Building the Kantorovich potential of three electrons on 11 sites of a square lattice

A finite lattice model has three electrons, at most one per site. The sites are A (1,0), B (2,0), C (3,0), D (0,1), E (1,1), F (2,1), G (3,1), H (1,2), J (2,2), K (3,2), L (2,3):

    A B C
  D E F G
    H J K
      L

The softened Coulomb pair energy 200/√(r² + 1) is rounded to w = 141, 115, 89, 82, 67, 63, 60 at squared distances r² = 1, 2, 4, 5, 8, 9, 10. The mean occupations are ρ = A 0.2, B 0.3, C 0.15, D 0.1, E 0.4, F 0.6, G 0.25, H 0.3, J 0.4, K 0.2, L 0.1. A plan is a mixture of configurations (lists of occupied sites) with these means, and V is the least mean repulsion of any plan. No quantum state with these occupations has less.

The pair energies are
    B   C   D   E   F   G   H   J   K   L
A 141  89 115 141 115  82  89  82  67  60
B     141  82 115 141 115  82  89  82  63
C          60  82 115 141  67  82  89  60
D             141  89  63 115  82  60  67
E                 141  89 141 115  82  82
F                     141 115 141 115  89
G                          82 115 141  82
H                             141  89 115
J                                 141 141
K                                     115

Given any potential u on the sites, call a configuration's repulsion minus its sum of u its net energy. If c is the lowest of the 165 net energies, averaging gives V ≥ c + Σ u_i ρ_i. Start from the potential of ρ less the one unit of charge nearest the site (its own first), rounded: u = A 182, B 201, C 168, D 154, E 224, F 250, G 200, H 197, J 223, K 180, L 153. The lowest is CEJ, with c = 279 − 168 − 224 − 223 = −336, so V ≥ −336 + 626.5 = 290.5.

If every lowest configuration has at most k electrons in a set S, but ρ(S) > k, raising u on S by δ gains δ(ρ(S) − k), until a fuller configuration ties. Each step scans many sets for an S with a large gain. It lists the configurations that are lowest, then one that ties with them soonest and its present net energy. A site written twice counts double, and is raised by 2δ.
1. S = F has ρ = 0.6 but gets none from CEJ. AFL has 1 there, at 264 − 182 − 250 − 153 = −321, so δ = 15. Now u = (182, 201, 168, 154, 224, 265, 200, 197, 223, 180, 153), c = −336, V ≥ 299.5.
2. S = BG has ρ = 0.55 but gets none from AFL, CEJ. BEJ has 1 there, at 319 − 201 − 224 − 223 = −329, so δ = 7. Now u = (182, 208, 168, 154, 224, 265, 207, 197, 223, 180, 153), c = −336, V ≥ 303.35.
3. S = ABCEFGHK has ρ = 2.4 but gets 2 from AFL, BEJ, CEJ. AGH has 3 there, at 253 − 182 − 207 − 197 = −333, so δ = 3. Now u = (185, 211, 171, 154, 227, 268, 210, 200, 223, 183, 153), c = −342, V ≥ 304.55.
4. S = FGJK has ρ = 1.45 but gets 1 from AFL, AGH, BEJ, BEK, BGH, CEJ, CFH. DFK has 2 there, at 264 − 154 − 268 − 183 = −341, so δ = 1. Now u = (185, 211, 171, 154, 227, 269, 211, 200, 224, 184, 153), c = −343, V ≥ 305.
5. S = ABCFGJK has ρ = 2.1 but gets 2 from AFL, AGH, BEJ, BEK, BGH, CEJ, CFH, DFK, EGJ. AFK has 3 there, at 297 − 185 − 269 − 184 = −341, so δ = 2. Now u = (187, 213, 173, 154, 227, 271, 213, 200, 226, 186, 153), c = −347, V ≥ 305.2.
6. S = BEFFG has ρ = 2.15 but gets at most 2 from AFK, AFL, AGH, AGJ, BEJ, BEK, BGH, CEJ, CFH, DFK, EGJ. BFH has 3 there, at 338 − 213 − 271 − 200 = −346, so δ = 1. Now u = (187, 214, 173, 154, 228, 273, 214, 200, 226, 186, 153), c = −349, V ≥ 305.35.

The lowest configurations can now be mixed into ρ, and such a plan attains the bound:
probability | configuration | repulsion | sum of u
0.3 | BEJ | 115 + 89 + 115 = 319 | 668
0.15 | CFH | 115 + 67 + 115 = 297 | 646
0.15 | FGH | 141 + 115 + 82 = 338 | 687
0.1 | AFK | 115 + 67 + 115 = 297 | 646
0.1 | AFL | 115 + 60 + 89 = 264 | 613
0.1 | DFK | 89 + 60 + 115 = 264 | 613
0.1 | EGJ | 89 + 115 + 115 = 319 | 668
Hence V = 0.3·319 + 0.15·297 + 0.15·338 + 0.1·297 + 0.1·264 + 0.1·264 + 0.1·319 = 305.35, which is 143.05 below the mean field, Σ_{i<j} w_ij ρ_i ρ_j ≈ 448.4. Relative to that 143.05, the gap was 10% initially, 4.1% after step 1, 0.56% after step 3 and 0.10% after step 5.

An error in the potential leaves the bound valid, at this price:
change | a lowest configuration | change in c | change in Σ u_i ρ_i | loss
u_F + 5 | AFK | −5 | 3 | 2
u_F − 5 | BEJ | 0 | −3 | 3
u_J + 5 | BEJ | −5 | 2 | 3
u_J − 5 | AFK | 0 | −2 | 2
u_H + 5 | BFH | −5 | 1.5 | 3.5
u_H − 5 | AFK | 0 | −1.5 | 1.5
u_A + 5 | AFK | −5 | 1 | 4
u_A − 5 | BEJ | 0 | −1 | 1